Free energy of a spin-1/2 Heisenberg cluster on the Chvátal graph

Quantum spins a, b, c, d, e, f, g, h, i, j, k, l of size 1/2 have H = ΣJ S·S′ = a·b + a·j + b·c + c·d + d·e + e·f + f·k + g·l + h·i + j·k + 2 (a·e + a·g + b·f + b·h + c·g + c·i + d·h + d·j + e·i + f·l + g·k + h·l + i·k + j·l). With ħ and Boltzmann's constant 1, bound F = −T ln Z at T = 2.

Bounds are rounded outwards (lower ones down, upper ones up), and the gaps between them come from the printed numbers.

There are 2¹² = 4096 states. With X = S(S + 1) = 3/4, the means mₙ of Hⁿ over them are m₁ = 0, m₂ = ΣJ²XX′/3 = (10×(3/4)² + 14×4×(3/4)²)/3 = 99/8 and, with no triangles, m₃ = −ΣJ³XX′/6 = −(10×(3/4)² + 14×8×(3/4)²)/6 = −183/16. Exact integer traces give the next ones as 6975/16, −8835/8, 794859/32, −13561359/128.

Adding angular momenta, b·(a + c) ≥ −1, 2 e·(a + i) ≥ −2, 2 g·(a + c + k) ≥ −5/2, j·(a + k) ≥ −1, 2 f·(b + l) ≥ −2, 2 h·(b + d + l) ≥ −5/2, d·(c + e) ≥ −1, 2 i·(c + k) ≥ −2, 2 j·(d + l) ≥ −2, f·(e + k) ≥ −1, g·l ≥ −3/4 and h·i ≥ −3/4, so H ≥ −37/2. Parallel spins give the ceiling 19/2.

Z/4096 is the mean over the spectrum of φ(x) = exp(−(1/2)x), whose derivatives alternate in sign. A Gauss, Radau or Lobatto rule replaces the spectrum by a few weighted nodes with the same first K moments. It fixes none, one or both of those two ends as nodes, and the others are the roots of an orthogonal polynomial. By Hermite's remainder it overestimates Z if it has a node at −37/2, and otherwise underestimates it.
K = 2: Radau gives (99/2837) φ(−37/2) + 0.9651 φ(99/148) ≈ 363.1 + 0.7, so F ≥ −28.429.
   Radau gives (722/821) φ(−99/76) + (99/821) φ(19/2) ≈ 1.687 + 0.001, so F ≤ −17.682.
K = 3: Lobatto gives 0.013105 φ(−37/2) + 0.9032 φ(−0.6117) + 0.08368 φ(19/2) ≈ 136.35 + 1.23 + 0.0007, so F ≥ −26.484.
   Gauss, from the roots of 264x² + 244x − 3267, gives 0.434876 φ(−4.01016) + 0.5651 φ(3.086) ≈ 3.2297 + 0.1208, so F ≤ −19.053.
K = 4: Radau, from the roots of 330292x² − 124484x − 3799893, gives 0.0025772 φ(−37/2) + 0.51936 φ(−3.209) + 0.47806 φ(3.586) ≈ 26.81 + 2.58 + 0.08, so F ≥ −23.403.
   Radau, from the roots of 91508x² + 305260x − 844941, gives 0.290373 φ(−5.13429) + 0.681754 φ(1.7984) + 0.0278729 φ(19/2) ≈ 3.7831 + 0.2774 + 0.0002, so F ≤ −19.438.
K = 5: Lobatto, from the roots of x² + 2.07915x − 10.0023, gives 0.0010028 φ(−37/2) + 0.3632 φ(−4.369) + 0.6150 φ(2.290) + 0.02078 φ(19/2) ≈ 10.43 + 3.23 + 0.20 + 0.0002, so F ≥ −21.894.
   Gauss, from the roots of x³ + 2.0568x² − 33.326x − 14.016, gives 0.13865 φ(−6.7113) + 0.6267 φ(−0.4122) + 0.2346 φ(5.067) ≈ 3.974 + 0.770 + 0.019, so F ≤ −19.757.
K = 6: Radau, from the roots of x³ + 0.1820x² − 32.62x + 7.554, gives 0.00028839 φ(−37/2) + 0.19277 φ(−5.914) + 0.62507 φ(0.2323) + 0.18187 φ(5.500) ≈ 3.001 + 3.709 + 0.557 + 0.012, so F ≥ −20.606.
   Radau, from the roots of x³ + 5.72088x² − 21.1034x − 47.8479, gives 0.081110 φ(−7.6604) + 0.520918 φ(−1.71103) + 0.3877 φ(3.651) + 0.01023 φ(19/2) ≈ 3.737 + 1.226 + 0.062 + 9×10⁻⁵, so F ≤ −19.864.

Twenty traces took 42 s. Gaps are relative to −T ln 4096 − F, which is 3.31 at the last row's midpoint, and some odd K are skipped.
K | F ≥ | F ≤ | gap
6 | −20.606 | −19.864 | 22%
7 | −20.164 | −19.917 | 7.5%
8 | −20.005 | −19.936 | 2.1%
9 | −19.959 | −19.941 | 0.54%
10 | −19.9479 | −19.9437 | 0.13%
12 | −19.94442 | −19.94423 | 0.0057%
14 | −19.9442677 | −19.9442618 | 0.00018%
15 | −19.94426326 | −19.94426247 | 2.4×10⁻⁵%
For the lower bound at K = 6, the bond-by-bond floor −57/2 gives −23.645, and the floor −12.38 from a certified diagonalization gives −20.084.

The susceptibility has χT = tr M²e^(−H/T)/Z, with M = ΣSᶻ. The same rules bound that trace, on the spectrum weighted by M², and it is divided by the opposite bound on Z. The mean of M² over all states is ΣX/3 = 3, that of M²H is (2/9)ΣJXX′ = 19/4, and higher powers of H give 44, 4811/32, 6459/4, 114431/16. With K = 12:
T | F ≥ | F ≤ | χT ≥ | χT ≤
8 | −67.343 | −67.342 | 2.457 | 2.458
4 | −34.912 | −34.911 | 2.008 | 2.009
2 | −19.945 | −19.944 | 1.349 | 1.350
1 | −14.40 | −14.23 | 0.58 | 0.86
1/2 | −15.63 | −12.49 | 0.0004 | no useful bound